Where Temple's bound loses for ¹Σ⁺, ³Σ⁺ and ³Π in NC¹¹⁺ at R = 1 bohr

Two electrons move in the continuum around fixed nuclei: N and C are a distance R apart, where R = 1. In atomic units Ĥ = h₁ + h₂ + 1/r₁₂, with h = −∇²/2 − 7/r_N − 6/r_C. Energies omit the nuclear repulsion, 42/1 = 42. The point group is C∞v, of whose rotations about the z axis only multiples of 45° are used to sort the states. In each of the sectors ¹Σ⁺ (totally symmetric), ³Σ⁺ and ³Π (transforming like x), the levels are E₀ ≤ E₁ ≤ …, with each multiplet counted once. How is a trial function's residual spread over kinetic energy, and what does weighting it gain?

Bounds are rounded outwards (lower ones and ρ down, upper ones up), and gaps and percentages come from the printed numbers. Gaps, w and w·m are rounded up, and shares of ‖r‖² down.

Certified lower bounds on the levels of h include −30.564 (1σ), −25.102 (2σ), −13.190 (3σ), −12.197 (1π), −10.449 (4σ) and −9.504 (2π). Their sums bound the levels of Ĥ, as the repulsion is positive. Bazley's projection, 1/r₁₂ ≥ (Q r₁₂ Q)⁻¹ with Q spanned by the pairs of 39 orbitals, restores part of it:

sector | some low configurations without repulsion | Bazley's E₀ ≥ | Bazley's E₁ ≥
¹Σ⁺ | (1σ)² −61.128, 1σ 2σ −55.666, (2σ)² −50.204 | −57.386 | −54.578
³Σ⁺ | 1σ 2σ −55.666, 1σ 3σ −43.754, 1σ 4σ −41.013 | −54.633 | −42.218
³Π | 1σ 1π −42.761, 1σ 2π −40.068, 2σ 1π −37.299 | −41.371 | −38.900

For a normalized ψ of K symmetrized correlated Gaussians, λ = ⟨Ĥ⟩ is an upper bound and r = (Ĥ − λ)ψ is the residual. If λ < ρ ≤ E₁, then (Ĥ − E₀)(Ĥ − ρ) ≥ 0, which gives Temple's E₀ ≥ λ − ‖r‖²/(ρ − λ). Even with half its kinetic energy, h is certified to stay above −63. So with T the electrons' kinetic energy and any s > 0, Ĥ + c ≥ (T + s)/2 for c = 126 + s/2. Dividing the product by Ĥ + c discounts the residual's short wavelengths, and gives the weighted bound E₀ ≥ λ − μ(ρ + c)/(ρ − λ) for a certified μ ≥ 2⟨r|(T + s)⁻¹|r⟩. Both norms are rounded up far enough to cover the rounding of λ.

Both norms come from m(t) = ⟨r|exp(−tT)|r⟩, in which kinetic energies above about 1/t are damped: ‖r‖² = m(0), and μ must be at least 2∫exp(−st)m(t)dt over t > 0. That integrand is convex, so trapezoids overestimate it, and any μ ≥ Σ w·m will do. The weight w is exp(−st) times the lengths of the intervals beside t, with 2/s for the unbounded one. Each sector's first table has m for several bases, and that sum for the largest, all rounded up. Its second compares some smaller bases' gaps with their error, estimated by the height δ of their λ above the best one.

¹Σ⁺ has ρ = −54.58, s = 20 and c = 136:

t | m, K = 16 | m, K = 64 | m, K = 256 | w | w·m
0 | 268 | 39.0 | 9.27 | 5.00×10⁻⁸ | 4.64×10⁻⁷
5×10⁻⁸ | not computed | not computed | 0.664 | 2.00×10⁻⁷ | 1.33×10⁻⁷
2×10⁻⁷ | not computed | not computed | 0.114 | 9.50×10⁻⁷ | 1.09×10⁻⁷
1×10⁻⁶ | not computed | 4.17 | 0.0227 | 4.80×10⁻⁶ | 1.09×10⁻⁷
5×10⁻⁶ | not computed | 1.38 | 0.00852 | 1.90×10⁻⁵ | 1.62×10⁻⁷
2×10⁻⁵ | 56.5 | 0.436 | 0.00381 | 9.50×10⁻⁵ | 3.62×10⁻⁷
0.0001 | 19.2 | 0.118 | 0.00133 | 0.000480 | 6.39×10⁻⁷
0.0005 | 5.27 | 0.0272 | 0.000364 | 0.00189 | 6.88×10⁻⁷
0.002 | 1.28 | 0.00813 | 9.06×10⁻⁵ | 0.00913 | 8.28×10⁻⁷
0.01 | 0.217 | 0.00168 | 1.01×10⁻⁵ | 0.0393 | 3.97×10⁻⁷
0.05 | 0.0338 | 0.000184 | 7.20×10⁻⁷ | 0.0516 | 3.72×10⁻⁸

The sum is at most 3.93×10⁻⁶. With μ = 3.93×10⁻⁶ and λ = −56.938106 the gap is 3.93×10⁻⁶·81.42/2.358106 ≤ 0.000136, against Temple's 9.27/2.358106 ≤ 3.94. So E₀ ∈ [−56.938242, −56.938106].

K | λ | δ | ‖r‖² | μ | Temple gap/δ | weighted gap/δ
2 | −55.822 | 1.12 | 1190 | 2.33 | 855 | 136
4 | −56.614 | 0.324 | 811 | 0.627 | 1231 | 77
8 | −56.858 | 0.0801 | 386 | 0.106 | 2115 | 47
16 | −56.916 | 0.0221 | 268 | 0.0520 | 5191 | 82

³Σ⁺ has ρ = −42.22, s = 50 and c = 151:

t | m, K = 16 | m, K = 64 | m, K = 256 | w | w·m
0 | 231 | 35.1 | 8.86 | 5.00×10⁻⁸ | 4.43×10⁻⁷
5×10⁻⁸ | not computed | not computed | 0.879 | 2.00×10⁻⁷ | 1.76×10⁻⁷
2×10⁻⁷ | not computed | not computed | 0.183 | 9.50×10⁻⁷ | 1.74×10⁻⁷
1×10⁻⁶ | not computed | 3.58 | 0.0375 | 4.80×10⁻⁶ | 1.80×10⁻⁷
5×10⁻⁶ | not computed | 1.08 | 0.0137 | 1.90×10⁻⁵ | 2.61×10⁻⁷
2×10⁻⁵ | 46.1 | 0.376 | 0.00635 | 9.50×10⁻⁵ | 6.04×10⁻⁷
0.0001 | 10.8 | 0.105 | 0.00239 | 0.000478 | 1.15×10⁻⁶
0.0005 | 2.96 | 0.0235 | 0.000766 | 0.00186 | 1.43×10⁻⁶
0.002 | 0.831 | 0.00695 | 0.000215 | 0.00860 | 1.85×10⁻⁶
0.01 | 0.242 | 0.00143 | 2.53×10⁻⁵ | 0.0292 | 7.39×10⁻⁷

The sum is at most 7.01×10⁻⁶. With μ = 7.01×10⁻⁶ and λ = −54.5737748 the gap is 7.01×10⁻⁶·108.78/12.3537748 ≤ 0.0000618, against Temple's 8.86/12.3537748 ≤ 0.718. So E₀ ∈ [−54.5738366, −54.5737748].

K | λ | δ | ‖r‖² | μ | Temple gap/δ | weighted gap/δ
4 | −53.721 | 0.853 | 861 | 1.45 | 88 | 16
8 | −54.426 | 0.148 | 513 | 0.273 | 284 | 16
16 | −54.553 | 0.0208 | 231 | 0.0340 | 900 | 14
32 | −54.5719 | 0.00187 | 104 | 0.00397 | 4503 | 19
64 | −54.57365 | 0.000125 | 35.1 | 0.000305 | 22730 | 21

³Π has ρ = −38.9, s = 50 and c = 151 (its Gaussians also reach ³Φ, which Bazley's bound puts above −34.662):

t | m, K = 16 | m, K = 64 | m, K = 256 | w | w·m
0 | 157 | 31.8 | 10.1 | 2.00×10⁻⁷ | 2.02×10⁻⁶
2×10⁻⁷ | not computed | not computed | 1.01 | 1.00×10⁻⁶ | 1.01×10⁻⁶
1×10⁻⁶ | not computed | not computed | 0.328 | 4.80×10⁻⁶ | 1.58×10⁻⁶
5×10⁻⁶ | not computed | 3.14 | 0.140 | 1.90×10⁻⁵ | 2.66×10⁻⁶
2×10⁻⁵ | 38.1 | 1.15 | 0.0606 | 9.50×10⁻⁵ | 5.76×10⁻⁶
0.0001 | 15.9 | 0.300 | 0.0177 | 0.000478 | 8.47×10⁻⁶
0.0005 | 5.25 | 0.0862 | 0.00498 | 0.00186 | 9.27×10⁻⁶
0.002 | 1.55 | 0.0286 | 0.00183 | 0.00860 | 1.58×10⁻⁵
0.01 | 0.347 | 0.00701 | 0.000418 | 0.0292 | 1.23×10⁻⁵

The sum is at most 5.89×10⁻⁵. With μ = 5.89×10⁻⁵ and λ = −41.31888 the gap is 5.89×10⁻⁵·112.1/2.41888 ≤ 0.00273, against Temple's 10.1/2.41888 ≤ 4.18. So E₀ ∈ [−41.32161, −41.31888].

K | λ | δ | ‖r‖² | μ | Temple gap/δ | weighted gap/δ
2 | −40.022 | 1.30 | 682 | 1.58 | 468 | 121
4 | −40.780 | 0.539 | 493 | 0.523 | 487 | 58
8 | −41.178 | 0.141 | 309 | 0.191 | 962 | 67
16 | −41.289 | 0.0299 | 157 | 0.0476 | 2198 | 75

At most 2.72 m(t) of ‖r‖² can lie at kinetic energies T < 1/t, so the rest lies higher. That share is shown for the largest basis, using a lower bound on its ‖r‖². The table also gives the factors by which the error and the two norms fall as K grows, and the enclosure's width relative to the ionization energy (the ion's ground energy, from a separate trial function, less this level's upper bound: −30.545 + 56.938 = 26.393 for ¹Σ⁺, −30.545 + 54.573 = 24.028 for ³Σ⁺, −30.545 + 41.318 = 10.773 for ³Π).

sector | share of ‖r‖² | K | δ falls by | μ by | ‖r‖² by | width | seconds for the largest basis
¹Σ⁺ | 1 − 2.72·0.664/9.23 ≥ 80% at T > 20000000 | 4 → 16 | 15 | 12 | 3.0 | 0.00052% | 21
³Σ⁺ | 1 − 2.72·0.879/8.85 ≥ 72% at T > 20000000 | 16 → 64 | 166 | 111 | 6.6 | 0.00026% | 16
³Π | 1 − 2.72·1.01/10.0 ≥ 72% at T > 5000000 | 4 → 16 | 18 | 11 | 3.1 | 0.025% | 25